Consistent marginals for the spin-½ Ising–Heisenberg sawtooth chain with a field along z

Each cell n ∈ ℤ has spins aₙ and bₙ of length ½ (ħ = 1), and

H = Σₙ [aₙ·bₙ + bₙ·aₙ₊₁ + 2 aᶻₙaᶻₙ₊₁ − 0.75 (aᶻₙ + bᶻₙ)].

Bound the ground-state energy per cell, e, by requiring a cluster's density matrix to look translation invariant.

Gaps and percentages come from the printed, rounded numbers, unless stated otherwise.

On the consecutive sites a₁, b₁, a₂, b₂ (written a₁…b₂), sharing each term equally among its copies gives

K = (1/2) (a₁·b₁ + a₂·b₂) + b₁·a₂ + 2 aᶻ₁aᶻ₂ − (3/8) (aᶻ₁ + aᶻ₂ + bᶻ₁ + bᶻ₂),

whose translates add up to H. The lowest sectors of K begin at −0.625 for total Sᶻ = −1 (4 states), −1 for 0 (6) and −1.375 for 1 (4). So e ≥ −1.375 (bounds are verified and rounded outwards). Averaged over translations, the true state has the same reduced density matrix (marginal) on a₁b₁ and a₂b₂, and minimizing ⟨K⟩ under that condition raises the bound to −1.106. To see what matters, each row below requires one more operator to have the same mean on all its copies in the cluster. Each was picked for its gain and simplicity, from up to 13 tried at that step.

operator | copies' means in the previous optimal density matrix | e ≥ | part of the full gain so far | lost if only this row is dropped (from unrounded values)
aᶻₙ | 0.48, −0.32 | −1.166 | 78% | under 0.1%
bᶻₙ | 0.27, 0.47 | −1.150 | 84% | 8%
aᶻₙbᶻₙ | −0.025, −0.064 | −1.147 | 85% | 16%
aₙ·bₙ | −0.29, −0.17 | −1.106 | 100% | 15%

The multipliers of these conditions add terms that cancel between translates. Rounded, they give the certificate

K′ = a₂·b₂ + b₁·a₂ + 2 aᶻ₁aᶻ₂ − 0.375 aᶻ₁ − 0.375 aᶻ₂ − 0.7 bᶻ₁ − 0.05 bᶻ₂ + 1.45 aᶻ₁bᶻ₁ − 1.45 aᶻ₂bᶻ₂.

On ↑↑↓↓, ↑↓↑↓, ↑↓↓↑, ↓↑↑↓, ↓↑↓↑, ↓↓↑↑ the matrix is [[−0.825, 0.5, 0, 0, 0, 0], [0.5, 0, 0.5, 0, 0, 0], [0, 0.5, −0.175, 0, 0, 0], [0, 0, 0, −0.825, 0.5, 0], [0, 0, 0, 0.5, 0, 0.5], [0, 0, 0, 0, 0.5, −0.175]]. The lowest sectors of K′ begin at −0.595 for total Sᶻ = −1, −1.1181 for 0 and −1.105 for 1. The lowest is a root of 1600λ³ + 1600λ² − 569λ − 400. So e ≥ −1.119. The last row's −1.106 uses the multipliers before rounding, in a separate certificate.

Matrix-product states of bond dimension χ give e ≤ −0.993 (χ = 2), −1.009 (χ = 4), −1.0123 (χ = 8), −1.0126 (χ = 16) and −1.0127 (χ = 32). The best product state found has −0.8750, so the correlation energy is about 0.1377. The table's three lower bounds impose no condition, equal means for the terms of H, and equal marginals. The gap from the third to −1.0127 is given relative to the correlation energy.

best cluster tried of each length | states | no condition | terms of H | marginals | gap | time
a₁b₁a₂ | 8 | −1.270 | −1.270 | −1.270 | 187% | 0.04 s
a₁…b₂ | 16 | −1.375 | −1.150 | −1.106 | 68% | 0.05 s
b₁…b₃ | 32 | −1.189 | −1.116 | −1.034 | 15% | 0.06 s
a₁…b₃ | 64 | −1.179 | −1.063 | −1.032 | 14% | 0.1 s
a₁…a₄ | 128 | −1.105 | −1.044 | −1.025 | 8.9% | 0.2 s
a₁…b₄ | 256 | −1.121 | −1.041 | −1.02191 | 6.7% | 0.4 s
a₁…a₅ | 512 | −1.083 | −1.031 | −1.0208 | 5.9% | 3 s

Hence −1.0208 ≤ e ≤ −1.0127. The lower bound comes from the marginals on a₁…a₅, by a separate certificate that is not printed. On a₁…a₅, operators outside H close 56% of the gap left at −1.031.

uncertified mean | optimum on 4 spins | on 9 | trial state
aₙ·bₙ | −0.216 | −0.299 | −0.266
bₙ·aₙ₊₁ | −0.307 | −0.299 | −0.266
aᶻₙaᶻₙ₊₁ | −0.138 | −0.092 | −0.107
aᶻₙ | 0.071 | 0.046 | 0.047
bᶻₙ | 0.338 | 0.273 | 0.309
aᶻₙbᶻₙ | −0.033 | −0.059 | −0.049

The optimum has entropy 1.02 bits on a₁…b₂ but 1.34 on a₁b₁, a drop that no translation-invariant state can have. On a₁…a₅ the drop is 0.54 bits.

With coefficient g on O = aᶻₙ + bᶻₙ, equal marginals within a₁…b₄ and freshly optimized trial states with χ ≤ 16 give:

g | e ≥ | e ≤ | product state | gap | ⟨O⟩ at the optimum | in the trial state
−0.375 | −0.929 | −0.914 | −0.697 | 6.9% | 0.197 | 0.170
−0.75 | −1.02191 | −1.0126 | −0.8750 | 6.8% | 0.275 | 0.356
−1.125 | −1.1907 | −1.1811 | −1.0625 | 8.1% | 0.500 | 0.500
−1.5 | −1.3782 | −1.3686 | −1.2500 | 8.1% | 0.500 | 0.500
−2.25 | −1.7532 | −1.7436 | −1.6250 | 8.1% | 0.500 | 0.500